A one-dimensional cluster ABCD with contact forces

The real line holds one particle A of mass 2, one particle B of mass 4, one particle C of mass 2 and one particle D of mass 1. H = Σpᵢ²/2mᵢ + Σgᵢⱼδ(xᵢ − xⱼ) over six pairs (ħ = 1), where g(AB) = −1, g(AC) = −3, g(AD) = −1, g(BC) = −1, g(BD) = 0 and g(CD) = −3. Is ABCD stable, and where is the bottom E of its spectrum?

Decimal bounds, including those on the margin of stability, are rounded outwards (lower ones down, upper ones up). Percentages come from the printed bounds.

A pair of reduced mass μ has the cusp exp(−κ|x|), with κ = −μg: κ(AB) = 1 × 4/3 = 4/3, κ(AC) = 3 × 1 = 3, κ(AD) = 1 × 2/3 = 2/3, κ(BC) = 1 × 4/3 = 4/3, κ(BD) = 0 × 4/5 = 0 and κ(CD) = 3 × 2/3 = 2. So AB is bound at −½ × 4/3 × 1 = −2/3, AC is bound at −½ × 3 × 3 = −9/2, AD is bound at −½ × 2/3 × 1 = −1/3, BC is bound at −½ × 4/3 × 1 = −2/3 and CD is bound at −½ × 2 × 3 = −3.

Hall–Post: the internal kinetic energy is the sum of the pairs' relative ones with weights (mᵢ + mⱼ)/9, and each weight divides that pair's energy. That gives E ≥ −(2/3)/(2/3) − (9/2)/(4/9) − (1/3)/(1/3) − (2/3)/(2/3) − 3/(1/3) = −177/8 = −22.1250.

Barta: E is at least the least Hψ/ψ of any positive ψ. The product ψ of the six cusps cancels every δ, and decays in each gap at the rate a = Σκ of the pairs spanning it. With vᵢ = −∂ᵢ ln ψ/mᵢ, the twelve orderings up to reflection have
ordering | a | v | Hψ/ψ = −Σ½mv² | probability, rounded to sum to 1
ABCD | 5, 5, 8/3 | −5/2, 0, 7/6, 8/3 | −67/6 | 0.0937
ABDC | 5, 5, 19/3 | −5/2, 0, −4/3, 19/6 | −103/6 | 0.0395
ACBD | 5, 16/3, 8/3 | −5/2, −1/6, 2/3, 8/3 | −193/18 | 0.0879
ACDB | 5, 16/3, 8/3 | −5/2, −1/6, 8/3, 2/3 | −193/18 | 0.0879
ADBC | 5, 19/3, 19/3 | −5/2, −4/3, 0, 19/6 | −103/6 | 0.0312
ADCB | 5, 19/3, 8/3 | −5/2, −4/3, 11/6, 2/3 | −205/18 | 0.0740
BACD | 8/3, 5, 8/3 | −2/3, −7/6, 7/6, 8/3 | −43/6 | 0.1758
BADC | 8/3, 5, 19/3 | −2/3, −7/6, −4/3, 19/6 | −79/6 | 0.0740
BCAD | 8/3, 19/3, 8/3 | −2/3, −11/6, 11/6, 8/3 | −67/6 | 0.1388
BDAC | 8/3, 16/3, 19/3 | −2/3, −8/3, −1/2, 19/6 | −265/18 | 0.0694
CABD | 19/3, 16/3, 8/3 | −19/6, 1/2, 2/3, 8/3 | −265/18 | 0.0694
CBAD | 19/3, 19/3, 8/3 | −19/6, 0, 11/6, 8/3 | −305/18 | 0.0584
The least value, in ABDC and ADBC, proves E ≥ −103/6 ≥ −17.1667. The probabilities go as 1/Πa, and averaging with their unrounded values gives E ≤ −181817/15402 ≤ −11.8047.

The v need not be a gradient. Squaring ∂ᵢ + mᵢvᵢ proves E ≥ −max Σ½mv² whenever the separation speeds of two neighbours, before and after their exchange, add up to at least −2g: 2 for AB, 6 for AC, 2 for AD, 2 for BC, 0 for BD and 6 for CD. The optimum rounds to this, with v reversed and negated in mirror images.
ordering | v | Σ½mv²
ABCD | −2.38, −0.15, 1.07, 3.26 | 12.1681
ABDC | −2.07, −0.04, −1.12, 2.69 | 12.1514
ACBD | −2.77, −0.03, 0.75, 2.6 | 12.1788
ACDB | −2.74, −0.1, 2.62, 0.77 | 12.1356
ADBC | −2.16, −1.06, 0.02, 2.63 | 12.1451
ADCB | −2.55, −1.73, 1.55, 0.94 | 12.16865
BACD | −1, −1.23, 1.43, 3.63 | 12.14625
BADC | −0.89, −0.92, −0.72, 3.08 | 12.1762
BCAD | −0.97, −1.47, 1.87, 3.05 | 12.19085
BDAC | −0.68, −2.24, −0.44, 2.92 | 12.1536
CABD | −2.91, 0.35, 0.71, 2.27 | 12.17525
CBAD | −2.59, −0.09, 1.55, 2.45 | 12.12805
In BACD, for instance, BA has −0.23 + 2.23 = 2 with ABCD, AC has 2.66 + 3.34 = 6 with BCAD and CD has 2.2 + 3.8 = 6 with BADC. Hence E ≥ −12.19085.

For an upper bound, let the rate in a gap depend freely on the two groups that it separates: a = 5.1 for A–BCD, 3.3 for B–ACD, 6 for C–ABD, 2.9 for D–ABC, 5.4 for AB–CD, 5.5 for AC–BD and 6.4 for AD–BC.
ordering | probability, rounded to sum to 1 | v | Σ½mv² | contacts Σga
ABCD | 0.0965 | −2.55, −0.075, 1.25, 2.9 | 12.28 | −5.1 − 5.4 − 8.7 = −19.2
ABDC | 0.0466 | −2.55, −0.075, −0.6, 3 | 15.69 | −5.1 − 18 = −23.1
ACBD | 0.0948 | −2.55, −0.2, 0.65, 2.9 | 11.59 | −15.3 − 5.5 = −20.8
ACDB | 0.0833 | −2.55, −0.2, 2.2, 0.825 | 10.32 | −15.3 − 16.5 = −31.8
ADBC | 0.0394 | −2.55, −1.3, 0.1, 3 | 16.37 | −5.1 − 6 = −11.1
ADCB | 0.0716 | −2.55, −1.3, 1.55, 0.825 | 11.11 | −5.1 − 19.2 − 3.3 = −27.6
BACD | 0.1492 | −0.825, −1.05, 1.25, 2.9 | 8.231 | −3.3 − 16.2 − 8.7 = −28.2
BADC | 0.0721 | −0.825, −1.05, −0.6, 3 | 11.64 | −3.3 − 5.4 − 18 = −26.7
BCAD | 0.1259 | −0.825, −1.55, 1.75, 2.9 | 11.03 | −3.3 − 19.2 − 2.9 = −25.4
BDAC | 0.0708 | −0.825, −2.2, −0.25, 3 | 12.84 | −5.5 − 18 = −23.5
CABD | 0.0806 | −3, 0.25, 0.65, 2.9 | 14.11 | −18 − 5.5 = −23.5
CBAD | 0.0692 | −3, −0.1, 1.75, 2.9 | 16.29 | −6 − 6.4 − 2.9 = −15.3
The unrounded entries give E ≤ −11.9639, and sums of 3, 8 and 24 such functions give −11.9886, −12.0206 and −12.0444 (1.0 s).

Against E ≤ −12.0444, relative gaps are 84% for Hall–Post, 43% for Barta and 0.97% for the unrounded v, whose bound is −12.1612 (30 ms). Uncertified, the optimum's multipliers (and the trial state) give probability 0.118 (0.135) to BACD, 0.112 (0.119) to BCAD and 0.099 (0.098) to ABCD, the trial state's three likeliest orderings, while ⟨δ⟩ is 2.37 (2.35) for AB, 3.47 (3.44) for AC, 1.85 (1.90) for AD, 2.44 (2.36) for BC, 1.42 (1.50) for BD and 2.42 (2.39) for CD.

The same bound on the fragments gives thresholds of at least −9.3442 for B + ACD, at least −7.1077 for D + ABC, −9/2 for AC + BD, at least −3.8101 for A + BCD, −11/3 for AB + CD, at least −1.0565 for C + ABD and −1 for AD + BC. So ABCD is stable, by at least 2.7002, or about 22% of |E|.